The transverse-field Ising model on a supertetrahedron, at Γ = 1.5

With Pauli matrices on 10 sites, H = C − Γ Σ Xᵢ and C = Σ J ZᵢZⱼ over 24 bonds:
J = 1 on 1–5, 1–6, 1–7, 2–5, 2–8, 2–9, 3–6, 3–8, 3–10, 4–7, 4–9, 4–10, 5–6, 5–7, 5–8, 5–9, 6–7, 6–8, 6–10, 7–9, 7–10, 8–9, 8–10, 9–10
Bound the lowest energy E₀.

Bounds are rounded outwards (lower ones down, upper ones up), and the values g(b) are rounded down before they are summed. Errors come from the printed bounds.

C is least, −8, in 18 configurations, such as {1,2,3,4,7,8} down, which frustrates 1–7, 2–8, 3–8, 4–7, 5–6, 5–9, 6–10, 9–10. So −8 − 10×1.5 = −23 ≤ E₀ ≤ −15, the energy with every X = 1. Give each site half of its bonds' energy, of size at most ½Σ|J|. Xᵢ anticommutes with that, so E₀ ≥ −4×√(1.5² + 1.5²) − 6×√(1.5² + 3²) ≥ −28.610. That ignores frustration. Sharing out only 0.2C, and bounding the rest by C's minimum, E₀ ≥ −0.8×8 − 4×√(1.5² + 0.3²) − 6×√(1.5² + 0.6²) ≥ −22.213.

No off-diagonal element is positive, so E₀ ≥ min Hψ/ψ over configurations, for any ψ > 0 (Barta). Take ψ = r^(C/2) with r = 0.812. If flipping site i raises C by 2bᵢ, then Hψ/ψ = Σ g(bᵢ) with g(b) = −b/2 − 1.5×0.812ᵇ, which is at least −3.43 at b = 6, −2.653 at 4, −2.304 at 3, −1.99 at 2, −1.718 at 1, −1.5 at 0, −1.348 at −1, −1.275 at −2, −1.302 at −3, −1.451 at −4, −2.234 at −6. The worst configuration at each value of C:
C | configurations | down spins of the worst | Hψ/ψ
−8 | 18 | {1,2,3,4,7,8} | 6g(2) + 4g(1) ≥ −18.812
−6 | 104 | {1,2,3,7,8} | g(4) + 3g(2) + 3g(1) + 2g(0) + g(−1) ≥ −18.125
−4 | 216 | {1,2,7,8} | 2g(4) + g(2) + 2g(1) + 2g(0) + 2g(−1) + g(−2) ≥ −17.703
−2 | 192 | {1,7,8} | g(6) + g(4) + g(1) + 2g(0) + 3g(−1) + 2g(−2) ≥ −17.395
0 | 96 | {7,8} | 2g(6) + 4g(−1) + 4g(−2) ≥ −17.352
2 | 120 | {2,5,6} | g(4) + g(2) + 2g(1) + g(0) + g(−1) + 2g(−2) + g(−3) + g(−4) ≥ −16.23
4 | 144 | {5,6} | 2g(4) + g(1) + 2g(−1) + 2g(−2) + g(−3) + 2g(−4) ≥ −16.474
6 | 64 | {3,5} | g(6) + g(3) + 2g(−1) + 2g(−2) + g(−3) + 3g(−4) ≥ −16.635
8 | 12 | {1,2,5} | g(2) + 2g(1) + 4g(−2) + 2g(−3) + g(−6) ≥ −15.364
10 | 24 | {1,5} | g(4) + g(1) + g(−1) + 2g(−2) + 2g(−3) + 2g(−4) + g(−6) ≥ −16.009
12 | 24 | {5} | g(6) + 2g(−1) + 2g(−3) + 4g(−4) + g(−6) ≥ −16.768
18 | 8 | {1} | g(3) + 3g(−3) + 3g(−4) + 3g(−6) ≥ −17.265
24 | 2 | {} | 4g(−3) + 6g(−6) ≥ −18.612
So Barta's bound is E₀ ≥ −18.812.

The eigenvector certifies −17.37931 ≤ E₀ ≤ −17.37930. It has mean X ≈ 0.90, and weight ≈ 0.096 on the 18 minima of C. Optimized Barta and Rayleigh bounds, with sizes counted after symmetry, and errors from that upper end relative to the 2.3793 that it gains below −15:
  log ψ ∝ C (1 parameter): −18.793 (59%) and −17.344 (1.5%)
  a weight per bond (2 parameters): −18.751 (58%) and −17.345 (1.4%)
  + ZᵢZⱼ at distance 2 (5 parameters): −17.815 (18%) and −17.3752 (0.17%)
  + any function of each bᵢ (10 parameters): −17.446 (2.8%) and −17.37903 (0.011%)
Minimizing ⟨H⟩ subject only to ⟨O†O⟩ ≥ 0 needs no enumeration. It gives −17.547 (7.0%; 17 moments) with O spanned by 1 and single Paulis, −17.547 (7.0%; 38 moments) with bond ZZ too and −17.3856 (0.26%; 220 moments, 1 s) with all bond strings.

The two simple lower bounds at other fields, each retuned, with wC shared out among the sites and the rest bounded by C's minimum:
Γ | w | anticommutation ≥ | r | Barta ≥ | E₀ ≤
0.25 | 0.05 | −10.40 | 0.612 | −9.18 | −8.27
1 | 0.15 | −17.48 | 0.7661 | −14.59 | −13.02
3 | 0.4 | −36.43 | 0.8797 | −32.49 | −31.46
10 | 1 | −103.09 | 0.9552 | −100.96 | −100.53